Certified bond orders and spin densities of an acyclic C₁₂H₁₄ non-Kekulé diradical in the Hubbard model

The molecule is C₁₂H₁₄, with the SMILES [CH2]C(=C)C=CC(=C)C([CH2])=CC=C. Its 12 carbons, numbered in that order, have one π orbital each, and the 11 bonds are 1–2–3, 4–5–6–7, 8–9, 10–11–12, 2–4, 6–8 and 8–10. The Hamiltonian is H = −t Σ hᵢⱼ + U Σ nᵢ↑nᵢ↓, where hᵢⱼ = Σσ (c†ᵢσ cⱼσ + h.c.) hops along a bond. Here t = 1 and U = 2, so energies are in units of t.

Consider the lowest state of this finite lattice model with 12 π electrons and total spin S = Sᶻ = 1, or the equal mixture if there are several. We bound its expectation values of 12 local operators X, such as h₄₅, Sᶻ₁, n₁↑n₁↓ and S₄·S₅. A bond's order is ⟨hᵢⱼ⟩/2.

Bounds are rounded outwards (lower ones down, upper ones up). Ratios and percentages come from the printed numbers.

The Hückel levels are ±2.147, ±1.820, ±1.414, ±0.919, ±0.482 and 0 (twice), so 12 free electrons leave an open shell, with two in the two orbitals at 0. A Lanczos vector of spin 1 over 627,264 determinants shows that the lowest triplet has ⟨H⟩ ≤ −8.9863, against −8.3057 for the best determinant found, a correlation energy of 0.6806. So that triplet's ⟨X⟩ lies between the least and greatest values over all moments that obey its ceiling on ⟨H⟩, make ⟨A†B⟩ a positive semidefinite matrix, and have ⟨A†Z⟩ = 0 for Z = Σnᵢ − 12 and the total Sᶻ − 1 and S⁺. They are also invariant under particle–hole conjugation and the symmetry (1↔3). A and B run over 1, cᵢσ, nᵢ, nᵢ↑nᵢ↓, cᵢ↑cᵢ↓ and the spins Sᵢ and the families below, together with adjoints, spin-rotated images and i ↔ j.

level | added | moments | ⟨H⟩ ≥ | room under the ceiling | room/correlation energy | seconds for all X
1 | nᵢ↓cᵢ↑ on the 12 atoms | 636 | −9.4675 | 0.4812 | 71% | 11
2 | Sᶻᵢcⱼ↑ + S⁻ᵢcⱼ↓ on the 11 bonds | 1195 | −9.1667 | 0.1804 | 27% | 46
3 | c†ᵢσ cⱼσ′ and cᵢσ cⱼσ′ on the 11 bonds | 1946 | −9.1407 | 0.1544 | 23% | 150
4 | stationarity conditions, ⟨[H, A†B]⟩ = 0, true of any eigenstate, for A and B of the form cᵢ↑ or nᵢ↓cᵢ↑ | 2085 | −9.1320 | 0.1457 | 21% | 280

Each end of each interval on ⟨X⟩ has its own verified certificate.

X | free electrons | level 1 | level 2 | level 3 | level 4 | symmetry-averaged trial state
h₁₂ | 1.290 | [0.57, 1.42] | [0.84, 1.36] | [0.879, 1.347] | [1.009, 1.267] | 1.190
h₂₄ | 0.812 | [−0.01, 1.62] | [0.32, 1.36] | [0.355, 1.314] | [0.549, 1.101] | 0.782
h₄₅ | 1.654 | [0.28, 1.92] | [0.86, 1.81] | [0.939, 1.789] | [1.104, 1.669] | 1.517
h₅₆ | 0.874 | [0.03, 1.69] | [0.35, 1.40] | [0.394, 1.364] | [0.557, 1.178] | 0.828
h₆₈ | 0.722 | [−0.08, 1.50] | [0.24, 1.24] | [0.288, 1.200] | [0.471, 1.000] | 0.706
h₄₅ − h₆₈ | 0.932 | [−0.67, 1.62] | [−0.04, 1.32] | [0.034, 1.280] | [0.332, 1.055] | 0.811
Sᶻ₁ | 0.250 | [−0.20, 0.47] | [0.02, 0.41] | [0.052, 0.394] | [0.084, 0.348] | 0.292
Sᶻ₂ | 0.000 | [−0.28, 0.30] | [−0.25, 0.18] | [−0.190, 0.154] | [−0.129, 0.039] | −0.066
n₁↑n₁↓ | 0.188 | [0.01, 0.23] | [0.044, 0.173] | [0.048, 0.167] | [0.079, 0.138] | 0.105
n₂↑n₂↓ | 0.250 | [0.06, 0.36] | [0.106, 0.271] | [0.112, 0.263] | [0.161, 0.220] | 0.186
S₄·S₅ | −0.257 | [−0.70, 0.70] | [−0.56, −0.11] | [−0.535, −0.135] | [−0.466, −0.195] | −0.375
S₆·S₈ | −0.049 | [−0.64, 0.64] | [−0.32, 0.09] | [−0.274, 0.066] | [−0.237, 0.053] | −0.074

Level 2 proves that the interaction lowers ⟨n₁↑n₁↓⟩. Level 3 proves that bond 4–5 has a higher order than 6–8. No level proves that the interaction lowers ⟨S₄·S₅⟩ or that the spin density on atom 2 is negative, as in the trial state. Subtracting level 4's intervals of h₄₅ and h₆₈ would give [0.104, 1.198], 1.51 times as wide as bounding the difference itself. Stationarity narrows the intervals by 15% for S₆·S₈ up to 61% for n₂↑n₂↓.

A worse trial state raises the ceiling. At level 3 the interval for h₆₈ then grows like this:

ceiling raised by | room | interval | width/√room
0 | 0.1544 | [0.288, 1.200] | 2.3
0.2 | 0.3544 | [0.038, 1.404] | 2.3
0.5 | 0.6544 | [−0.231, 1.596] | 2.3
2 | 2.1544 | [−1.046, 1.971] | 2.1

From the first row to the third, the width goes as the room to the power 0.48, near the ½ expected if the least energy at fixed ⟨X⟩ is quadratic in ⟨X⟩.